Jaynes–Cummings–Hubbard model on the body-centred tetragonal lattice at filling 1

Each site of the infinite body-centred tetragonal lattice (square layers, each site above the centre of a square) holds any number of photons a, and one two-level atom with lowering operator σ, so that n = a†a + σ†σ counts excitations. A site has 4 in-plane bonds and 8 interlayer bonds.
H = −Σ_in-plane K_ij − 2 Σ_interlayer K_ij + Σ u_i, with K_ij = a_i†a_j + h.c. and u = 100σ†σ − 200(a†σ + σ†a).
Bound e, the lowest energy per site at mean density ⟨n⟩ = 1.

Bounds and percentage ranges are rounded outwards (lower ends down, upper ends up), and the tail's coefficients down. Gaps and other percentages come from the printed numbers.

Anderson's bound writes H as a sum of overlapping cluster Hamiltonians h, each at least its lowest level. A chemical potential handles the density: replacing u by v = u + 110n shifts e by 110. Each h conserves N = Σ n, so small N can be diagonalized (levels at or near the minimum are rounded down, to certified floors). For the tail of large N, h is bounded by a sum of one-site floors, since ±K_ij ≤ n_i + n_j, and a tangent to the lower polariton, 50 − √(2500 + 40000n), gives u ≥ −16129/152 − (1250/19)n.
An in-plane bond has h = −K₁₂ + 0.05(v₁ + v₂). On |σ, σ⟩, |a, σ⟩, |a, a⟩, |aσ, 0⟩, |a², 0⟩ (symmetrized) it is [21, −10√2, 0, 0, 0; −10√2, 16, −10√2, −1, 0; 0, −10√2, 11, 0, −2; 0, −1, 0, 16, −10√2; 0, 0, −2, −10√2, 11]. For N = 0…4 the lowest levels are 0, −2.94, −5.082, −4.987, −4.251. For whole n the floor is (23/19)n − 5.3056 ≥ 1.2n − 5.3056 on each end, so h ≥ 1.2N − 10.6112, which is at least −4.6112 from N = 5 on.
An interlayer bond has 2 times the h of an in-plane bond.
So e ≥ −110 + 2 × (−5.082) + 4 × (−10.164) ≥ −160.820.

Trial states bound e from above. The best Gutzwiller product of one-site states that was found has probabilities P(0), P(1), … ≈ 0.032, 0.937, 0.031, <0.001, … with |⟨a⟩| = 0.35 and |⟨σ⟩| = 0.19. From its unrounded amplitudes, on-site energy −153.773 and hopping −2.5106 give e ≤ −156.283. Products of clusters of 2 sites, holding 1/8 of the interlayer bonds, give −156.320. Those of 3 sites, holding 1/6 of the in-plane bonds and 1/6 of the interlayer bonds, give −156.341. Those of 4 sites, holding 1/4 of the in-plane bonds and 1/4 of the interlayer bonds, give −156.374. A pair gas starts from n = 1 everywhere, each site in its lowest state, with energy −156.155. Exciting a bond to the normalized first-order correction to its two sites costs Δ = 75.38, with matrix element τ = 1.399 and 2.797 on in-plane and interlayer bonds. Let ψ be the square root of a distribution that excites disjoint bonds with weight y² each, y = 0.018 and 0.036. As ψ ≥ 0 and no off-diagonal element of H is positive, other hops can be dropped, and a bond that is excited with probability w adds at most w(Δ − 2τ/y). The monomer–dimer recursion gives w ≥ 0.0003167 and 0.001268. With 2 and 4 bonds per site that adds at most −0.456, so e ≤ −156.611.

In the table, a cluster's bonds first have equal weights within a class, each with its share of its ends. Then each u, n and bond gets its own weight. The chemical potential is optimized for every entry. Sectors up to the listed N are certified one by one, on symmetric states, which hold the lowest level by Perron–Frobenius. A 4-clique is four mutually bonded sites. Gaps from the reweighted bounds to −156.611 are relative to T = 0.887, the size of the retained hopping energy in the pair gas.
clusters | sites | N ≤ | states in the largest sector | e ≥ (equal) | e ≥ (reweighted) | gap | seconds
bonds | 2, 2 | 18 | 37 | −160.820 | −160.820 | 475% | 0.2
pairs of adjacent bonds of one class | 3, 3 | 12 | 301 | −159.632 | −159.395 | 314% | 2
triangles | 3 | 8 | 137 | −159.415 | −159.380 | 312% | 0.3
4-cliques | 4 | 10 | 398 | −158.742 | −158.742 | 240% | 0.3

At the optimum the 4-site cluster has N = 4. Thus −158.742 ≤ e ≤ −156.611, and the Gutzwiller bound is too high by 36% to 278% of T.

With the hopping scaled by s, using reweighted 4-cliques:
s | e ≥ | Gutzwiller e ≤
1/4 | −156.282 | −156.155
1/2 | −156.707 | −156.155
3/4 | −157.506 | −156.155
5/4 | −160.440 | −157.476
3/2 | −162.566 | −159.450
2 | −167.813 | −164.657
As e is concave in s, the true hopping energy at s = 1 is at least (−167.813 + 156.611)/1 = −11.202 and at most (−156.611 + 156.282)/0.75 < −0.438.